A particle in a wavy disc with the harmonics 1, 4 and 5

A hard wall follows (ρ cos t, ρ sin t), with ρ = 1 + 0.2 cos t + 0.05 cos 4t + 0.05 cos 5t. Bound the lowest eigenvalue λ of the continuum −∇² inside.

Bounds, including those on the sums u and v, are rounded outwards (lower ones down, upper ones up). Percentages come from the printed bounds.

The area is 1.0225π, so Faber–Krahn gives λ ≥ 5.655. In polar coordinates, these two sums solve −∇²ψ = k²ψ exactly, for k = 2.39 and 2.43:

u = J₀(2.39r) + 0.47 J₁(2.39r) cos θ + 0.04 J₂(2.39r) cos 2θ − 0.08 J₃(2.39r) cos 3θ + 0.63 J₄(2.39r) cos 4θ + 3.8 J₅(2.39r) cos 5θ − 11 J₆(2.39r) cos 6θ + 43 J₇(2.39r) cos 7θ − 160 J₈(2.39r) cos 8θ
v = J₀(2.43r) + 0.48 J₁(2.43r) cos θ + 0.03 J₂(2.43r) cos 2θ − 0.09 J₃(2.43r) cos 3θ + 0.76 J₄(2.43r) cos 4θ + 3.1 J₅(2.43r) cos 5θ − 9 J₆(2.43r) cos 6θ + 35 J₇(2.43r) cos 7θ − 140 J₈(2.43r) cos 8θ

Along the part of the wall that symmetry doesn't repeat, with each term rounded to four decimals and left out if that gives zero:

t | r | u on the wall | v on the wall
0° | 1.300 | −0.2942 + 0.1402 + 0.0194 − 0.0262 + 0.0924 + 0.1893 − 0.1509 + 0.1371 − 0.1026 = 0.0045 | −0.3091 + 0.1333 + 0.0145 − 0.0303 + 0.1169 + 0.1654 − 0.1348 + 0.1240 − 0.1015 = −0.0216
15° | 1.231 | −0.2399 + 0.1635 + 0.0168 − 0.0169 + 0.0392 + 0.0390 − 0.0250 + 0.0341 = 0.0108 | −0.2572 + 0.1586 + 0.0126 − 0.0196 + 0.0498 + 0.0341 − 0.0227 + 0.0338 = −0.0106
30° | 1.105 | −0.1157 + 0.1869 + 0.0093 − 0.0278 − 0.0818 + 0.0628 − 0.0415 + 0.0151 = 0.0073 | −0.1358 + 0.1855 + 0.0070 − 0.0354 − 0.0717 + 0.0563 − 0.0376 + 0.0150 = −0.0167
45° | 1.056 | −0.0602 + 0.1632 + 0.0125 − 0.0480 − 0.0547 + 0.0251 − 0.0214 = 0.0165 | −0.0808 + 0.1629 + 0.0146 − 0.0612 − 0.0480 + 0.0228 − 0.0212 = −0.0109
60° | 1.100 | −0.1103 + 0.1087 − 0.0092 + 0.0193 − 0.0274 + 0.0463 − 0.0613 + 0.0232 + 0.0146 = 0.0039 | −0.1304 + 0.1079 − 0.0070 + 0.0224 − 0.0349 + 0.0406 − 0.0550 + 0.0211 + 0.0145 = −0.0208
75° | 1.125 | −0.1375 + 0.0541 − 0.0162 + 0.0143 + 0.0295 + 0.0987 − 0.0520 + 0.0173 = 0.0082 | −0.1572 + 0.0536 − 0.0123 + 0.0166 + 0.0376 + 0.0866 − 0.0472 + 0.0172 = −0.0051
90° | 1.050 | −0.0531 − 0.0179 + 0.0471 + 0.0475 − 0.0204 = 0.0032 | −0.0736 − 0.0136 + 0.0600 + 0.0426 − 0.0203 = −0.0049
105° | 0.925 | 0.1045 − 0.0674 − 0.0138 − 0.0093 + 0.0153 − 0.0410 + 0.0142 + 0.0039 = 0.0064 | 0.0841 − 0.0682 − 0.0105 − 0.0109 + 0.0195 − 0.0361 + 0.0129 + 0.0038 = −0.0054
120° | 0.850 | 0.2058 − 0.1350 − 0.0072 − 0.0107 − 0.0113 − 0.0144 − 0.0145 − 0.0042 + 0.0020 = 0.0105 | 0.1863 − 0.1372 − 0.0055 − 0.0126 − 0.0145 − 0.0127 − 0.0130 − 0.0038 + 0.0020 = −0.0110
135° | 0.844 | 0.2141 − 0.1913 − 0.0074 − 0.0221 + 0.0197 − 0.0056 − 0.0038 = 0.0036 | 0.1947 − 0.1945 − 0.0087 − 0.0283 + 0.0173 − 0.0051 − 0.0038 = −0.0284
150° | 0.845 | 0.2125 − 0.2342 + 0.0071 − 0.0111 + 0.0243 + 0.0140 + 0.0070 + 0.0019 = 0.0215 | 0.1931 − 0.2381 + 0.0055 − 0.0142 + 0.0214 + 0.0126 + 0.0063 + 0.0019 = −0.0115
165° | 0.819 | 0.2487 − 0.2629 + 0.0119 + 0.0069 + 0.0099 − 0.0063 + 0.0017 + 0.0015 = 0.0114 | 0.2297 − 0.2677 + 0.0091 + 0.0081 + 0.0127 − 0.0055 + 0.0015 + 0.0015 = −0.0106
180° | 0.800 | 0.2748 − 0.2730 + 0.0133 + 0.0092 + 0.0182 − 0.0217 − 0.0102 − 0.0056 − 0.0025 = 0.0025 | 0.2563 − 0.2783 + 0.0102 + 0.0108 + 0.0233 − 0.0191 − 0.0092 − 0.0051 − 0.0025 = −0.0136

A fine grid with a bound on the second derivative proves u ≥ 0.0018 and v ≤ −0.0047 on the whole wall. As v(0) = 1, a nodal domain of v lies inside, so λ ≤ 2.43² = 5.9049. If u were negative somewhere inside, that nodal domain would have the level 2.39², and so by Faber–Krahn an area of at least 1.012π. For r ≤ 0.15, |Jₘ(x)| ≤ (x/2)ᵐ/m! gives u ≥ J₀(0.3585) − 0.086 > 0. The remaining area 1π is too small. So u is positive, and by Barta λ ≥ 2.39² = 5.7121. Linear programs for the coefficients, which must leave a margin for the gaps in the grid, give:

highest order | lower | upper | gap/upper | time
0 | 3.42 | 9.04 | 62% | 0.2 s
1 | 4.92 | 6.57 | 25% | 0.3 s
2 | 4.99 | 6.51 | 23% | 0.4 s
4 | 5.44 | 6.10 | 11% | 0.6 s
7 | 5.65 | 5.94 | 4.9% | 0.8 s
11 | 5.760 | 5.821 | 1.0% | 1.2 s
17 | 5.782 | 5.799 | 0.29% | 1.7 s

The best lower bound, 5.782, beats Faber–Krahn by 2.2%.